At which order in the interaction does each density-matrix bound fail? The nitrite ion (NO₂⁻), (14e, 10o)

The model geometry is C2v, with these bond lengths in Å: each N–O 1.25. Angle: O1–N–O2 117°. H is the Coulomb Hamiltonian of 14 electrons in the 10 active orbitals of a ¹A₁ CASSCF/cc-pVTZ solution, with 5 inner orbitals (3 a₁, 2 b₂) kept full. The orbitals listed are the canonical Hartree–Fock orbitals of this H. This finite model is defined by its integrals in double precision, and its lower bounds say nothing about the continuum.

Orbitals (C2v labels; main atomic weights):
1 (a₁): σ(N–O); O 2p 49%, N 2s 48%
2 (b₂): σ(N–O); O 2p 58%, N 2p 40%
3 (a₁): in-plane π(N–O); N 2p 49%, O 2p 43%
4 (b₁): π(N–O); O 2p 59%, N 2p 41%
5 (b₂): nonbonding; O 2p 98%
6 (a₂): nonbonding π; O 2p 99%
7 (a₁): in-plane π*(N–O); O 2p 62%, N 2p 23%
8 (b₁): π*(N–O); N 2p 57%, O 2p 40%
9 (a₁): σ*(N–O); O 2p 37%, N 2s 25%, N 2p 24%
10 (b₂): σ*(N–O); N 2p 52%, O 2p 33%

The determinant Φ with occupations |2222222000⟩ lies at −204.1480 hartree. E is H's lowest singlet eigenvalue, in millihartree (mEh) from there, and −E will be called the correlation energy. Now let F be Φ's Fock operator and H(λ) = F + λ(H − F), with integrals again in double precision. E(λ) is its lowest singlet eigenvalue minus ⟨Φ|H(λ)|Φ⟩. How do the lower bounds on E(λ)/λ² depend on λ?

Energy bounds are rounded outwards (lower ones down, upper ones up). The gaps and percentages that follow come from the printed numbers.

⟨H⟩ is linear in the one- and two-electron density matrices (the moments), so its minimum under conditions that every state obeys is a lower bound, here certified in interval arithmetic. The minimizing moments are called the optimum. With annihilators a, occupations n = a†a and their total N, ⟨B†B⟩ ≥ 0 for any linear combination B of monomials aa (D), a†a† (Q) or a†a (G). For aaa (T1) or a†aa (T2), the three-electron terms cancel in ⟨B†B + BB†⟩ ≥ 0. The moments are spin-invariant, and obey the sum rules ⟨X(N − 14)⟩ = ⟨XS_z⟩ = 0 for X = 1 or a†a.

The orbital energies are −851, −556, −446, −368, −192, −163, −152, 497, 993, 1049 mEh. As λ → 0, E/λ² tends to the MP2 energy. In it, moving electrons i,j → a,b gives −c(x² + y² − xy)/Δ, with the repulsion integrals x = (i,a|j,b) and y = (i,b|j,a), the rise Δ in orbital energies, and c = 1, 2 or 4 orderings of the indices. The largest terms are:
2,4 → 8,10: (2,8|4,10) = 13 and (2,10|4,8) = 106, so −4×(13² + 106² − 13×106)/2470 = −16.2
6,6 → 8,8: (6,8|6,8) = 136, so −136²/1320 = −14.0
2,6 → 8,9: (2,8|6,9) = −7 and (2,9|6,8) = −84, so −4×(7² + 84² − 7×84)/2209 = −11.8
4,4 → 8,8: (4,8|4,8) = 128, so −128²/1730 = −9.5
6,7 → 8,10: (6,8|7,10) = 66 and (6,10|7,8) = 6, so −4×(66² + 6² − 66×6)/1861 = −8.6
1,4 → 8,9: (1,8|4,9) = 26 and (1,9|4,8) = 85, so −4×(26² + 85² − 26×85)/2709 = −8.4
1,2 → 9,10: (1,9|2,10) = 89 and (1,10|2,9) = 50, so −4×(89² + 50² − 89×50)/3449 = −6.9
From unrounded integrals, all terms add up to −127.32 (uncertified).

Bounds on E/λ², from above by the numerically exact full-CI state Ψ, with each gap as a share of that correlation energy. Pauli caps each spin orbital at one electron, and – was not solved. At λ = 2, the lowest state is no longer one that resembles Φ.
λ | weight of Φ | upper | D+Pauli | DQ | DG | DQG | DQG+T1 | DQG+T1+T2
1/32 | 0.99994 | −127.63 | −375542 (294143%) | −535 (319%) | −151.8 (19%) | −133.80 (4.8%) | – | –
1/16 | 0.99977 | −127.97 | −189890 (148286%) | −536 (319%) | −152.6 (19%) | −134.21 (4.9%) | −132.00 (3.1%) | –
1/8 | 0.9991 | −128.7007 | −96936 (75219%) | −537 (317%) | −154.3 (20%) | −135.13 (5.0%) | −132.92 (3.3%) | −128.7038 (0.0024%)
1/4 | 0.9962 | −130.3927 | −50238 (38428%) | −545 (318%) | −158.3 (21%) | −137.34 (5.3%) | −135.11 (3.6%) | −130.4112 (0.014%)
1/2 | 0.9835 | −134.7374 | −26621 (19658%) | −582 (332%) | −168.6 (25%) | −143.30 (6.4%) | −140.96 (4.6%) | −134.8598 (0.091%)
1 | 0.914 | −148.214 | −14660 (9791%) | −760 (413%) | −203.4 (37%) | −163.00 (10%) | −160.15 (8.1%) | −149.257 (0.70%)
2 | 0.002 | −237.19 | −8146 (3334%) | −981 (314%) | −363.8 (53%) | −284.7 (20%) | −279.4 (18%) | −255.71 (7.8%)
−1/2 | 0.9854 | −125.3452 | −48920 (38928%) | −579 (362%) | −157.5 (26%) | −133.74 (6.7%) | −130.66 (4.2%) | −125.4842 (0.11%)
−1 | 0.878 | −143.38 | −26567 (18429%) | −874 (510%) | −228.1 (59%) | −186.6 (30%) | −178.6 (25%) | −145.66 (1.6%)
seconds at λ = 1 | – | – | 0.1 | 0.2 | 0.3 | 0.3 | 0.9 | 9.0

If a gap in E goes as λᵖ, then doubling λ multiplies the gap in E/λ² by 2ᵖ⁻².
conditions | λ | p
D+Pauli | 1/32 to 1/16 | 2 + log₂(189762.03/375414.37) = 1.0
DQ | 1/32 to 1/16 | 2 + log₂(408.03/407.37) = 2.0
DG | 1/32 to 1/16 | 2 + log₂(24.63/24.17) = 2.0
DQG | 1/32 to 1/16 | 2 + log₂(6.24/6.17) = 2.0
DQG+T1 | 1/16 to 1/8 | 2 + log₂(4.2193/4.03) = 2.1
DQG+T1+T2 | 1/8 to 1/4 | 2 + log₂(0.0185/0.0031) = 4.6
To judge by these couplings: D+Pauli fails already at first order; DQ, DG, DQG and DQG+T1 get the second-order (MP2) term wrong; DQG+T1+T2 has an error that falls much faster than λ².

An eigenvalue is the least value of a condition's mean square over B with coefficients of norm 1. These are uncertified, like the moments below (– if above −10⁻⁵).
λ | 1/8 | 1/4 | 1/2 | 1 | 2 | −1/2 | −1
G at the DQ optimum | −0.012 | −0.050 | −0.20 | −0.89 | −1.8 | −0.20 | −1.2
T1 at the DQG optimum | −0.00003 | −0.00011 | −0.00047 | −0.0039 | −0.046 | −0.00095 | −0.014
T2 at the DQG optimum | −0.00006 | −0.00026 | −0.0012 | −0.0071 | −0.080 | −0.0014 | −0.023

At λ = 1/4, the DQ optimum violates G, for example on orbitals 9, 10 [σ*(N–O)]. For B = a†₉↑a₁₀↑, B†B = (1−n₉↑)n₁₀↑ = n₁₀↑ − n₉↑n₁₀↑ has the mean 0.001 in Ψ, but −0.002 in that optimum.

At λ = 1/4, the DQG optimum violates T1, for example on orbitals 1, 2 [σ(N–O)], 3 [in-plane π(N–O)], 7 [in-plane π*(N–O)] and 10 [σ*(N–O)]. Take B₁ = a₁₀↑a₃↑a₂↑, B₂ = a₁₀↑a₂↑a₁↑ and B₃ = a₁₀↑a₇↑a₂↑ (braces are anticommutators).
rounded mean of | Ψ | DQG
{B₁†, B₁} = n₂↑n₃↑n₁₀↑ + (1−n₂↑)(1−n₃↑)(1−n₁₀↑) = 1 − n₂↑ − n₃↑ − n₁₀↑ + n₂↑n₃↑ + n₂↑n₁₀↑ + n₃↑n₁₀↑ | 0.000349 | 0.000280
{B₂†, B₂} = n₁↑n₂↑n₁₀↑ + (1−n₁↑)(1−n₂↑)(1−n₁₀↑) | 0.000289 | 0.000201
{B₃†, B₃} = n₂↑n₇↑n₁₀↑ + (1−n₂↑)(1−n₇↑)(1−n₁₀↑) | 0.000130 | 0.000050
{B₁†, B₂} = −[n₂↑n₁₀↑ − (1−n₂↑)(1−n₁₀↑)]a†₃↑a₁↑ = (1 − n₂↑ − n₁₀↑)a†₃↑a₁↑ | 0.000024 | 0.000029
{B₁†, B₃} = [n₂↑n₁₀↑ − (1−n₂↑)(1−n₁₀↑)]a†₃↑a₇↑ = −(1 − n₂↑ − n₁₀↑)a†₃↑a₇↑ | 0.000068 | 0.000082
{B₂†, B₃} = −[n₂↑n₁₀↑ − (1−n₂↑)(1−n₁₀↑)]a†₁↑a₇↑ = (1 − n₂↑ − n₁₀↑)a†₁↑a₇↑ | −0.000119 | −0.000100
For B = B₁ − B₂ − 2B₃, the last column gives ⟨B†B + BB†⟩ = 0.000280 + 0.000201 + 4×0.000050 − 2×0.000029 − 4×0.000082 − 4×0.000100 = −0.000105, against 0.000362 in Ψ.

At λ = 1/4, the DQG optimum violates T2, for example on orbitals 4 [π(N–O)], 6 [nonbonding π] and 8 [π*(N–O)]. Take B₁ = a†₆↓a₈↑a₄↑ and B₂ = a†₄↓a₈↑a₆↑.
rounded mean of | Ψ | DQG
{B₁†, B₁} = n₄↑(1−n₆↓)n₈↑ + (1−n₄↑)n₆↓(1−n₈↑) = n₆↓ − n₄↑n₆↓ + n₄↑n₈↑ − n₆↓n₈↑ | 0.000732 | 0.000753
{B₂†, B₂} = (1−n₄↓)n₆↑n₈↑ + n₄↓(1−n₆↑)(1−n₈↑) | 0.000371 | 0.000420
{B₁†, B₂} = −[n₈↑ + (1−n₈↑)]a†₄↑a†₄↓a₆↓a₆↑ = −a†₄↑a†₄↓a₆↓a₆↑ | −0.000506 | −0.000592
In the last column the cross term's size exceeds the Cauchy–Schwarz limit √(0.000753×0.000420) = 0.000562. For B = 2B₁ + 3B₂, ⟨B†B + BB†⟩ = 4×0.000753 + 9×0.000420 − 12×0.000592 = −0.000312, against 0.000195 in Ψ.

At λ = 2, the DQ optimum violates G, for example on orbitals 2 [σ(N–O)], 5 [nonbonding] and 10 [σ*(N–O)]. Take B₁ = a†₅↑a₂↓ and B₂ = a†₅↑a₁₀↓.
rounded mean of | Ψ | DQ
B₁†B₁ = n₂↓(1−n₅↑) = n₂↓ − n₂↓n₅↑ | 0.384 | 0.180
B₂†B₂ = (1−n₅↑)n₁₀↓ = n₁₀↓ − n₅↑n₁₀↓ | 0.043 | −0.106
B₁†B₂ = (1 − n₅↑)a†₂↓a₁₀↓ | 0.068 | 0.386
The last column's −0.106 for B₂ is already impossible, and the cross term makes it worse. For B = B₁ − B₂, ⟨B†B⟩ = 0.180 − 0.106 − 2×0.386 = −0.698, against 0.291 in Ψ.

At λ = −1, the DG optimum violates Q, for example on orbitals 3 [in-plane π(N–O)], 4 [π(N–O)], 5 [nonbonding] and 6 [nonbonding π]. Take B₁ = a†₄↓a†₆↑ and B₂ = a†₃↑a†₅↓.
rounded mean of | Ψ | DG
B₁†B₁ = (1−n₄↓)(1−n₆↑) = 1 − n₄↓ − n₆↑ + n₄↓n₆↑ | 0.003 | −0.001
B₂†B₂ = (1−n₃↑)(1−n₅↓) = 1 − n₃↑ − n₅↓ + n₃↑n₅↓ | 0.002 | −0.005
B₁†B₂ = a₆↑a₄↓a†₃↑a†₅↓ = a†₃↑a†₅↓a₆↑a₄↓ | 0.000 | 0.013
The last column's −0.005 for B₂ is already impossible, and the cross term makes it worse. For B = B₁ − B₂, ⟨B†B⟩ = −0.001 − 0.005 − 2×0.013 = −0.032, against 0.005 in Ψ.

The DQ gap is 11 times the DG gap with repulsion (λ = 1), and 8.6 times it with attraction (λ = −1).